Ternary alloy on the pyrochlore lattice: how to share the energy among clusters

The infinite pyrochlore lattice has sites (0,0,0), (1,1,0), (1,0,1), (0,1,1), repeated with periods (2,2,0), (2,0,2) and (0,2,2), with metric R² = x² + y² + z². Each site holds an atom X, Y or Z. An X or Y has the energy −μ, and a pair of them has V, labelled by its symmetry class and species. Z has no energy.

class | R² | example | pairs per site
1 | 2 | (0,0,0) to (1,1,0) | 3

Bound the ground-state energy per site, E₀, for (V₁_XX, V₁_YY, V₁_XY, μ_X, μ_Y) = (6, 5, 4, 11, 10), (3, 2, −1, 1, 3) and (5, −2, −5, 2, 5).

With θ and P the fractions of sites and of ordered pairs that hold those species, the energy per site is E = 3V₁_XX P₁_XX + 3V₁_YY P₁_YY + 6V₁_XY P₁_XY − μ_X θ_X − μ_Y θ_Y. If a cluster's energy ε averages to E over its symmetry images, then E₀ ≥ min ε. Equal shares divide each coefficient by the number of such terms in the cluster. Optimized shares, from a linear program, move weight between terms that are congruent under the lattice's symmetries. Consistent marginals also allow differences of congruent products that are not in H, which average to zero too. Every bound is checked exactly on all states. The clusters need not be nested, and a site's letter also stands for its value.

sites | cluster | terms in θ_X, θ_Y, P₁_XX, P₁_YY, P₁_XY | states up to symmetry
4 | a (0,0,0), b (1,1,0), c (1,0,1), d (0,1,1) | 4, 4, 6, 6, 12 | 15
6 | a (1,1,0), b (2,2,0), c (1,0,1), d (3,2,1), e (2,0,2), f (3,1,2) | 6, 6, 6, 6, 12 | 92
7 | a (2,1,−1), b (1,2,−1), c (0,0,0), d (1,1,0), e (2,2,0), f (1,0,1), g (0,1,1) | 7, 7, 12, 12, 24 | 276
8 | a (3,−1,0), b (4,0,0), c (1,1,0), d (2,2,0), e (2,−1,1), f (1,0,1), g (4,1,1), k (3,2,1) | 8, 8, 8, 8, 16 | 873

The 4-site cluster can be checked by hand. The table below lists its states up to symmetry, with their sums of the terms in θ_X, θ_Y, P₁_XX, P₁_YY, P₁_XY, and their energies.
For (6, 5, 4, 11, 10), equal shares for (θ_X, θ_Y, P₁_XX, P₁_YY, P₁_XY) are (−11/4, −5/2, 3, 5/2, 2), which gives ε₁ ≥ −13/4.
For (3, 2, −1, 1, 3), equal shares are (−1/4, −3/4, 3/2, 1, −1/2), which gives ε₂ ≥ −7/4.
For (5, −2, −5, 2, 5), equal shares are (−1/2, −5/4, 5/2, −1, −5/2), which gives ε₃ ≥ −59/4.

abcd | sums of its terms | 4ε₁ | 4ε₂ | 4ε₃
ZZZZ | 0, 0, 0, 0, 0 | 0 | 0 | 0
ZZZX | 1, 0, 0, 0, 0 | −11 | −1 | −2
ZZZY | 0, 1, 0, 0, 0 | −10 | −3 | −5
ZZXX | 2, 0, 1, 0, 0 | −10 | 4 | 6
ZZXY | 1, 1, 0, 0, 1 | −13 | −6 | −17
ZZYY | 0, 2, 0, 1, 0 | −10 | −2 | −14
ZXXX | 3, 0, 3, 0, 0 | 3 | 15 | 24
ZXXY | 2, 1, 1, 0, 2 | −4 | −3 | −19
ZXYY | 1, 2, 0, 1, 2 | −5 | −7 | −36
ZYYY | 0, 3, 0, 3, 0 | 0 | 3 | −27
XXXX | 4, 0, 6, 0, 0 | 28 | 32 | 52
XXXY | 3, 1, 3, 0, 3 | 17 | 6 | −11
XXYY | 2, 2, 1, 1, 4 | 12 | −6 | −48
XYYY | 1, 3, 0, 3, 3 | 13 | −4 | −59
YYYY | 0, 4, 0, 6, 0 | 20 | 12 | −44

For (6, 5, 4, 11, 10), take species Y at (1,1,0); species X at (1,0,1); otherwise species Z, with periods (2,2,0), (2,0,2), (0,2,2) (4-site cell). Its moments (θ_X, θ_Y, P₁_XX, P₁_YY, P₁_XY) are (1/4, 1/4, 0, 0, 1/12), so E₀ ≤ −13/4. The table gives a lowest state of each cluster under equal shares, and its lower bounds. Gaps, in brackets, are relative to the ordering energy (a uniformly random configuration’s energy minus this one’s), −2/3 + 13/4 = 31/12. An entry “same” repeats the bound to its left.

sites | lowest state | equal | optimized | marginals
4 | ZZXY | −13/4 | same | same
6 | ZXXZZX | −11/2 (87%) | same | same
7 | ZXZZYXY | −4 (29%) | −13/4 | same
8 | ZXXZXZZX | −11/2 (87%) | same | −55/12 (52%)

So E₀ = −13/4. On 7 sites equal shares pick ZXZZYXY, which, averaged over the cluster's symmetries, gives ⟨dˣ⟩ = 0 but ⟨aˣ⟩ = 1/3 (aˣ is 1 if a holds X, and otherwise 0), although these are congruent. On 8 sites optimized shares still allow ZXXZXZZX, which gives ⟨aˣkˣ⟩ = 0 but ⟨aˣdˣ⟩ = 1/2.

For (3, 2, −1, 1, 3), take species X at (0,0,0); species Z at (0,1,1); otherwise species Y, with periods (2,2,0), (2,0,2), (0,2,2) (4-site cell). Its moments are (1/4, 1/2, 0, 1/6, 1/6), so E₀ ≤ −7/4. Gaps, in brackets, are relative to the ordering energy, −1/3 + 7/4 = 17/12.

sites | lowest state | equal | optimized | marginals
4 | ZXYY | −7/4 | same | same
6 | XYYXXY | −5 (229%) | same | same
7 | XYXZYYY | −2 (18%) | −7/4 | same
8 | XYYXYXXY | −5 (229%) | same | −11/3 (135%)

So E₀ = −7/4. On 7 sites equal shares pick XYXZYYY, which gives ⟨dʸ⟩ = 0 but ⟨aʸ⟩ = 2/3. On 8 sites optimized shares still allow XYYXYXXY, which gives ⟨aʸeˣkˣ⟩ = 1/2 but ⟨aʸdˣeˣ⟩ = 0.

For (5, −2, −5, 2, 5), take species X where x − y + z ≡ 2 mod 4; otherwise species Y (4-site cell). Its moments are (1/4, 3/4, 0, 1/2, 1/4), so E₀ ≤ −59/4. Gaps, in brackets, are relative to the ordering energy, −14/3 + 59/4 = 121/12.

sites | lowest state | equal | optimized | marginals
4 | XYYY | −59/4 | same | same
6 | XYYXXY | −37/2 (37%) | same | same
7 | YYYXYYY | −211/14 (3.2%) | −59/4 | same
8 | XYYXYXXY | −37/2 (37%) | same | −69/4 (25%)

So E₀ = −59/4. On 7 sites equal shares pick YYYXYYY, which gives ⟨aʸdˣ⟩ = 1 but ⟨aʸbˣ⟩ = 0.

The linear programs for the two largest clusters took 0.1 s on 7 sites and 0.3 s on 8 sites.